He₂³⁺ at a bond length of 1 in a trap: a short moment bootstrap, with its complete proof

An electron moves around two fixed nuclei on the z axis: A, of charge 2, at z = −0.5, and B, of charge 2, at z = 0.5. Its distances are a from A, b from B and r from the origin. A harmonic trap of frequency 1 is centred on the origin. E is the ground-state energy. In atomic units, without the constant Coulomb energy between A and B,
  H = −∇²/2 + V, with V = −2/a − 2/b + r²/2.
A large variational calculation gives a computed E, which guides the searches but is not used in the proofs. The task is to bound E from both sides without a basis set, by a proof that can be checked by hand.

Use the prolate spheroidal coordinates λ = a + b and μ = a − b, and let p = λ² − μ², so that λ ≥ 1, −1 ≤ μ ≤ 1 and V = (−1 + λ² + μ²)/8 − 8λ/p. The lowest state is unique and has no nodes, so it is a function of λ and μ that is even in μ. With Δ = ∇²,
  |∇λ|² = 4(λ² − 1)/p, |∇μ|² = 4(1 − μ²)/p, ∇λ·∇μ = 0, Δλ = 8λ/p, Δμ = −8μ/p.

Let ψ be the lowest state, ⟨X⟩ the mean of X with weight |ψ|², and g = ∇ ln ψ. For any function f, ⟨f(H − E)⟩ = 0, which after integrating by parts reads
  ⟨f|g|²/2 + f(V − E) − Δf/4⟩ = 0.
For any vector field Y, integrating by parts gives
  ⟨Y·g + div Y/2⟩ = 0,
where div(h∇v) = ∇h·∇v + hΔv. Here Y and ∇f must stay bounded near the charges, have no jumps, and grow at most like a power, so that no boundary term is left. The bootstrap keeps a few of these identities, forgets that they come from a wave function, and allows any probability distribution of the configuration and of g that satisfies them. The bound is the lowest energy of any allowed distribution. An identity that this distribution already satisfies can't improve it alone. One that it violates may not either, if other distributions tie with it. To prove a bound, add the identities with multipliers, so that f and Y become sums. Completing the square in g gives
  ⟨f(V − E) − Δf/4 + div Y/2 − |Y|²/(2f)⟩ ≤ 0, provided that f ≥ 0.
So if the function in these brackets is nowhere negative with E₀ in place of E, then (E − E₀)⟨f⟩ ≥ 0, and E ≥ E₀. “Proved” means that this was verified rigorously for all configurations by Bernstein subdivision. Proved bounds are rounded outwards. Limits are for ε → 0⁺, and a vanishing probability can still add to a mean that is large there. The distributions are rounded, so they meet even the kept identities only to within about 3% of their terms.

Each round scans a list of 15 simple identities for single additions, taking each f with its matching Y. It also looks for groups, by adding all the identities up to some degree and, if they gain, dropping the least useful in turn. It sets aside additions that gain too little, are numerically doubtful, or would make more than 6 identities in all. Of the rest it keeps the one with the largest estimate of ln(old gap/new gap)/(n + 1), even if another has a better bound. Here n is the number of identities added, and the gap is to the computed E. Any other additions shown are picked afterwards, and only if their bounds are worse and don't nearly tie. The tests on the distributions also come afterwards, and play no part in the choice.

Start with (1) and (2):
  (1) f = 1: ⟨|g|²⟩/2 + ⟨−1 + λ² + μ²⟩/8 − 8⟨λ/p⟩ − E = 0.
  (2) Y = ∇λ: ⟨∇λ·g⟩ + 4⟨λ/p⟩ = 0.
With f = 1 and Y = 2∇λ, E ≥ −7.9 is proved.
The allowed distribution with the lowest energy is about this one (computed), which no wave function has:
  probability 1 at λ = 1.28, μ = 1 (on the axis, 0.14 from B), with g = −2∇λ

Round 1. Some of the candidate identities, tested on this distribution with E = −7.9:
  (3) f = λ: ⟨λ|g|²⟩/2 − 2⟨λ/p⟩ − 8⟨λ²/p⟩ + ⟨λ(−1 + λ² + μ²)⟩/8 − E⟨λ⟩ = 0.
    Here the left side is 10.2 − 4.0 − 20.5 + 0.3 + 10.1 ≈ −3.9.
  (4) Y = λ∇λ: ⟨λ∇λ·g⟩ + 6⟨λ²/p⟩ − 2⟨1/p⟩ = 0.
    Here the left side is −10.2 + 15.4 − 3.1 ≈ 2.1.
  (5) Y = μ∇μ: ⟨μ∇μ·g⟩ + 2⟨1/p⟩ − 6⟨μ²/p⟩ = 0.
    Here the left side is 0 + 3.13 − 9.40 ≈ −6.27.
  (6) f = μ²: ⟨μ²|g|²⟩/2 − 2⟨1/p⟩ + 6⟨μ²/p⟩ − 8⟨λμ²/p⟩ − ⟨μ²⟩/8 + ⟨λ²μ²⟩/8 + ⟨μ⁴⟩/8 − E⟨μ²⟩ = 0.
    Here the left side is 8.0 − 3.1 + 9.4 − 16.0 − 0.1 + 0.2 + 0.1 + 7.9 ≈ 6.4.
  (7) Y = μ²∇λ: ⟨μ²∇λ·g⟩ + 4⟨λμ²/p⟩ = 0.
    Here the left side is −8.00 + 8.02 ≈ 0.02.
Adding identities to those kept so far would give (computed):
  (3) and (4): E ≥ −7.7
  (4): E ≥ −7.7
  (5): E ≥ −4.4
  (6) and (7): E ≥ −4.8
Keep (5). With f = 1 and Y = 1.4∇λ − 0.74μ∇μ, E ≥ −4.38 is proved.
The allowed distribution with the lowest energy is about this one (computed), which no wave function has:
  probability 1 at λ = 1.42, μ = 0.68 (0.37 from B), with g = −1.4∇λ + 0.503∇μ

Round 2. Some of the candidate identities, tested on this distribution with E = −4.38:
  (4) as above.
    Here the left side is −5.20 + 7.79 − 1.29 ≈ 1.30.
Adding identities to those kept so far would give (computed):
  (4): E ≥ −4.197
Keep (4). The optimum is near f = 1 and Y = (1.22 + 0.141λ)∇λ − 0.714μ∇μ.
The search goes on, and adds identities in one more round. A short proof is then sought for each round in turn, from the last back, and this is the latest round that gives one. The best bound proved along the way, by Bernstein subdivision, is E ≥ −4.1435, with f = 1 and Y = (1.2037 + 0.143λ)∇λ + (0.086μ³ − 0.7452μ)∇μ.

No short proof is found for E₀ = −4.2, so settle for E₀ = −4.22. Try larger and larger scales for the multipliers, rounding them to whole numbers one at a time and optimizing the rest again. The shortest proof found has f = 50 and Y = (61 + 7λ)∇λ − 36μ∇μ. Then
  Δf = 0
  div Y = −4(43 − 122λ − 21λ² − 108μ²)/p
  |Y|² = 4(61 + 7λ)²(λ² − 1)/p + 5184μ²(1 − μ²)/p
  U = f(V − E₀) − Δf/4 + div Y/2 = 0.25(p(819 + 25λ² + 25μ²) − 8(43 + 78λ − 21λ² − 108μ²))/p
No term of f is negative, so it remains to show that 2fU ≥ |Y|². Multiply by D = 2(λ² − μ²), which is positive:
  2DU = −344 − 624λ + 987λ² + 45μ² + 25λ⁴ − 25μ⁴
  D|Y|² = −29768 − 6832λ + 29376λ² + 10368μ² + 6832λ³ + 392λ⁴ − 10368μ⁴
  N = D(2fU − |Y|²) = 12568 − 24368λ + 19974λ² − 8118μ² − 6832λ³ + 858λ⁴ + 9118μ⁴
N/(Df²) is lowest near λ = 1.3, μ = 0.66, so try simple squares, including some that are small there, along with factors that can't be negative in any configuration, and choose among them by linear programming:
  N = 214(7 − 8λ + 2λ²)² + 800(1 − 2μ²)² + 120(3 − 7μ²)² + 200(λ − 1)² + 2 + 86λ² + 122μ² + 16λ³ + 2λ⁴ + 38μ⁴
In the final forms, every term is a product of squares and of factors that are nonnegative in the allowed ranges, so N ≥ 0 everywhere, and E ≥ −4.22.

For an upper bound, try ψ = P exp(−S), with S = αλ and P a polynomial. With the parameters optimized (computed), a constant polynomial gives −4.0409.
For one more term in it, eight candidates are tried. The best, and a few of those that do clearly worse, would give:
  λ: −4.0481
  λ²μ²: −4.0824
  (1 − μ²)(λ² − 1): −4.0579
  λ²: −4.0483
  μ²: −4.1239
Keep μ².
The other seven are tried for the next term, and are listed in the same way:
  λ²: −4.1299
  λμ²: −4.1239
  λ: −4.1280
Keep λ².

Take S = 4λ/3 and P = 26 + 10μ² − λ². By the variational principle E ≤ ⟨WP² + |∇P|²/2⟩/⟨P²⟩, where ⟨X⟩ is now the mean of X with weight exp(−2S). Here
  W = V + ΔS/2 − |∇S|²/2 = 32/(9p) − 1/8 − 8λ/(3p) − 32λ²/(9p) + λ²/8 + μ²/8
  P² = 676 − 52λ² + 520μ² + λ⁴ − 20λ²μ² + 100μ⁴
  |∇P|²/2 = 8(100(μ² − μ⁴) − λ² + λ⁴)/p
The volume element is proportional to λ² − μ², with μ from 0 to 1 and λ from 1 to ∞. Every integrand is then a polynomial times exp(−kλ), and the integrals Aₙ of λⁿ exp(−kλ) obey Aₙ = A₀ + nAₙ₋₁/k.
With the exact means, ⟨P²⟩ ≈ 673.807 and ⟨WP² + |∇P|²/2⟩ ≈ −2782.45, which proves E ≤ −4.1294.

Together, −4.22 ≤ E ≤ −4.1294, a window of 0.0906.